Certified bond orders and spin densities of a 10-site piece of the square lattice in the Hubbard model

The sites, with one orbital each, lie on a square grid:

     1
 2   3   4
 5       6   7
 8   9  10

The 10 nearest-neighbour bonds are 2–3–4, 6–7, 8–9–10, 1–3, 2–5, 4–6, 5–8 and 6–10. The Hamiltonian is H = −t Σ hᵢⱼ + Σ εᵢnᵢ + U Σ nᵢ↑nᵢ↓, where hᵢⱼ = Σσ (c†ᵢσ cⱼσ + h.c.) hops along a bond. Here t = 1 and U = 2, so energies are in units of t. The site energy εᵢ is −1 on site 4, and 0 elsewhere.

Consider the lowest state of this finite lattice model with 10 electrons and total spin S = Sᶻ = 1, or the equal mixture if there are several. We bound its expectation values of 12 local operators X, such as h₂₅, Sᶻ₁, n₁↑n₁↓ and S₂·S₅. A bond's order is ⟨hᵢⱼ⟩/2.

Bounds are rounded outwards (lower ones down, upper ones up). Ratios and percentages come from the printed numbers.

The one-electron levels are −2.405, −1.663, −1.618, −0.618, −0.423, 0, 0.618, 1.445, 1.618 and 2.046, so 10 free electrons close a shell below a gap of 0.423. Site by site, the frontier orbitals are (0.41, 0.27, 0.17, −0.60, −0.06, 0.17, 0.41, −0.29, −0.06, 0.27) at −0.423 and (0.45, −0.45, 0, 0, 0, 0, 0.45, 0.45, 0, −0.45) at 0. A Lanczos vector of spin 1 over 44,100 determinants shows that the lowest triplet has ⟨H⟩ ≤ −9.0496, against −8.5598 for the best determinant found, a correlation energy of 0.4898. So that triplet's ⟨X⟩ lies between the least and greatest values over all moments that obey its ceiling on ⟨H⟩, make ⟨A†B⟩ a positive semidefinite matrix, and have ⟨A†Z⟩ = 0 for Z = Σnᵢ − 10 and the total Sᶻ − 1 and S⁺. They are also invariant under the symmetry (1↔7, 2↔10, 3↔6, 5↔9). A and B run over 1, cᵢσ, nᵢ, nᵢ↑nᵢ↓, cᵢ↑cᵢ↓ and the spins Sᵢ and the families below, together with adjoints, spin-rotated images and i ↔ j.

level | added | moments | ⟨H⟩ ≥ | room under the ceiling | room/correlation energy | seconds for all X
1 | nᵢ↓cᵢ↑ on the 10 sites | 473 | −9.4689 | 0.4193 | 86% | 4.3
2 | Sᶻᵢcⱼ↑ + S⁻ᵢcⱼ↓ on the 10 bonds | 990 | −9.2347 | 0.1851 | 38% | 23
3 | c†ᵢσ cⱼσ′ and cᵢσ cⱼσ′ on the 10 bonds | 1699 | −9.2235 | 0.1739 | 36% | 84
4 | stationarity conditions, ⟨[H, A†B]⟩ = 0, true of any eigenstate, for A and B of the form cᵢ↑ or nᵢ↓cᵢ↑ | 1809 | −9.2191 | 0.1695 | 35% | 120

Each end of each interval on ⟨X⟩ has its own verified certificate.

X | free electrons | level 1 | level 2 | level 3 | level 4 | symmetry-averaged trial state
h₁₃ | 1.378 | [0.53, 1.68] | [0.81, 1.57] | [0.836, 1.558] | [0.957, 1.416] | 1.277
h₂₃ | 0.866 | [0.34, 1.45] | [0.51, 1.27] | [0.525, 1.253] | [0.656, 1.099] | 0.850
h₂₅ | 1.420 | [0.57, 1.70] | [0.86, 1.60] | [0.883, 1.587] | [1.015, 1.457] | 1.306
h₃₄ | 0.999 | [0.43, 1.34] | [0.63, 1.26] | [0.645, 1.250] | [0.789, 1.143] | 0.985
h₅₈ | 1.180 | [0.55, 1.41] | [0.76, 1.36] | [0.776, 1.350] | [0.907, 1.279] | 1.118
h₂₅ − h₂₃ | 0.554 | [−0.68, 1.19] | [−0.28, 0.96] | [−0.250, 0.946] | [−0.017, 0.735] | 0.456
Sᶻ₁ | 0.185 | [−0.09, 0.47] | [0.02, 0.40] | [0.036, 0.392] | [0.090, 0.343] | 0.248
Sᶻ₅ | 0.002 | [−0.27, 0.30] | [−0.23, 0.19] | [−0.197, 0.175] | [−0.156, 0.112] | −0.078
n₁↑n₁↓ | 0.188 | [0.00, 0.29] | [0.01, 0.23] | [0.018, 0.220] | [0.054, 0.158] | 0.107
n₄↑n₄↓ | 0.418 | [0.00, 0.75] | [0.07, 0.55] | [0.079, 0.539] | [0.166, 0.466] | 0.258
S₂·S₃ | −0.068 | [−0.62, 0.62] | [−0.33, 0.02] | [−0.299, 0.012] | [−0.264, −0.003] | −0.118
S₂·S₅ | −0.189 | [−0.64, 0.64] | [−0.45, −0.10] | [−0.435, −0.108] | [−0.392, −0.146] | −0.288

Level 4 proves that the interaction lowers ⟨n₁↑n₁↓⟩. No level proves that ⟨h₂₅⟩ > ⟨h₂₃⟩, that the interaction lowers ⟨S₂·S₅⟩ or that the spin density on site 5 is negative, as in the trial state. Subtracting level 4's intervals of h₂₅ and h₂₃ would give [−0.084, 0.801], 1.18 times as wide as bounding the difference itself. Stationarity narrows the intervals by 16% for S₂·S₃ up to 49% for n₁↑n₁↓.

A worse trial state raises the ceiling. At level 3 the interval for h₂₃ then grows like this:

ceiling raised by | room | interval | width/√room
0 | 0.1739 | [0.525, 1.253] | 1.7
0.2 | 0.3739 | [0.344, 1.401] | 1.7
0.5 | 0.6739 | [0.147, 1.547] | 1.7
3 | 3.1739 | [−0.790, 1.970] | 1.5

From the first row to the third, the width goes as the room to the power 0.48, near the ½ expected if the least energy at fixed ⟨X⟩ is quadratic in ⟨X⟩.